A spin-7 Bose gas with collision energies 7, 2, 5, 0, 2, 2, 5, 1: bounds for all particle numbers

N bosons of spin f = 7 share one spatial mode, so each has 15 states. With n_F the number of pairs of total spin F = 0, 2, 4, 6, 8, 10, 12, 14,
H = 7 n₀ + 2 n₂ + 5 n₄ + 2 n₈ + 2 n₁₀ + 5 n₁₂ + n₁₄.
Bound the ground-state energy E_N for every N, and the energy per pair e = lim 2E_N/N².

Bounds are rounded outwards (lower ones down, upper ones up), and the certificate's constant and x_F terms down. Gaps and percentages come from the printed numbers.

The energy per pair is linear in the fractions x_F of pairs with each F, and any condensate bounds it from above. In one Zeeman state the x_F are squared Clebsch–Gordan coefficients, and the energies are about 1 for |7⟩, 2.926 for |6⟩, 2.349 for |5⟩, 2.240 for |4⟩, 1.764 for |3⟩, 2.455 for |2⟩, 2.263 for |1⟩ and 2.573 for |0⟩. The lowest has x = (0, 0, 0, 0, 0, 0, 0, 1). Among all superpositions of two Zeeman states, the following have the two lowest interior minima. The state √p |4⟩ + √(1 − p) |2⟩ has at most 2.240442 p² + 2.454964 (1 − p)² + 1.696064 p(1 − p), which is at most 1.59404 at p = 0.536. The state √p |5⟩ + √(1 − p) |3⟩ has at most 2.349179 p² + 1.763595 (1 − p)² + 3.086681 p(1 − p), which is at most 1.71632 at p = 0.215. A search over all 15 amplitudes finds nothing below the best of these, so e ≤ 1.00000, with x ≈ (0, 0, 0, 0, 0, 0, 0, 1.000).

For k = 1, …, 14, the rank-k multipole's square, N + 2 Σ R_k(F) n_F with the 6j symbol R_k(F) = 15{7 7 F; 7 7 k}, isn't negative. So G_k = Σ R_k(F) x_F ≥ −1/(N − 1), which tends to 0. Minimizing over the x_F under such conditions bounds e from below. Start from e ≥ 0 at x₆ = 1, and each time impose the violated one that gains most. Only the closest runners-up are named, and bounds come from the unrounded minima.
1. G₁₀ ≈ x₀ − 0.5065 x₂ + 0.3929 x₄ − 0.3331 x₆ + 0.2083 x₈ + 0.2637 x₁₀ + 0.0296 x₁₂ + 0.0003 x₁₄ is −0.333 there. Imposing G₁₀ ≥ 0 gives e ≥ 0.99908, at x₆ ≈ 0.001 and x₁₄ ≈ 0.999. In its place, G₇ (which was −0.36) would give 0.94712, G₄ (which was −0.43) would give 0.62516 and G₁ (which was −0.63) would give 0.41666.
All 14 now hold. As Σ x_F = 1,
7 x₀ + 2 x₂ + 5 x₄ + 2 x₈ + 2 x₁₀ + 5 x₁₂ + x₁₄ ≥ 0.999081 + 3 G₁₀ + 3.000919 x₀ + 2.520553 x₂ + 2.822143 x₄ + 0.000353 x₆ + 0.376145 x₈ + 0.209689 x₁₀ + 3.91219 x₁₂,
so for every N, 0.999081 N(N − 1) − 3 N ≤ 2E_N ≤ N(N − 1). This certificate is rounded.

Unrounded, the best condensate has, for k ≤ 8, G₁ ≈ 0.88, G₂ ≈ 0.67, G₃ ≈ 0.45, G₄ ≈ 0.26, G₅ ≈ 0.13, G₆ ≈ 0.055, G₇ ≈ 0.020, G₈ ≈ 0.0061. Its excess of 0.000919 over 0.999081 comes from the certificate's terms (multiplier times value in the unrounded state), led by 3·0.000306 for G₁₀ (100%).

Any q of the bosons have at least the q-particle ground energy, so that energy per pair also bounds e. It can be taken for the plain H, or after subtracting the best multiples of the G_k.
q | levels | e ≥, plain | e ≥, with G_k | gap | time
2 | 8 | 0.00000 | 0.99908 | 0.064% | 2 ms
3 | 32 | 0.82723 | 0.99953 | 0.033% | 0.1 s
4 | 126 | 0.99220 | 0.99995 | 0.0035% | 0.2 s
Gaps are shares of 73/30 − 1.00000, the gain over the mean pair energy. So 0.99995 ≤ e ≤ 1.00000, with the lower bound from the row q = 4, whose own certificate isn't printed.

At finite N, the bounds on E_N are:
N | ≥ (same certificate) | ≥ (linear program at this N) | ≤ (diagonalization) | ≤ (condensate)
4 | −0.1 | 1.1 | 6.0 | 6.0
5 | 2.4 | 2.9 | 10.0 | 10.0
6 | 5.9 | 6.3 | 15.0 | 15.0
8 | 15.9 | 16.0 | 28.0 | 28.0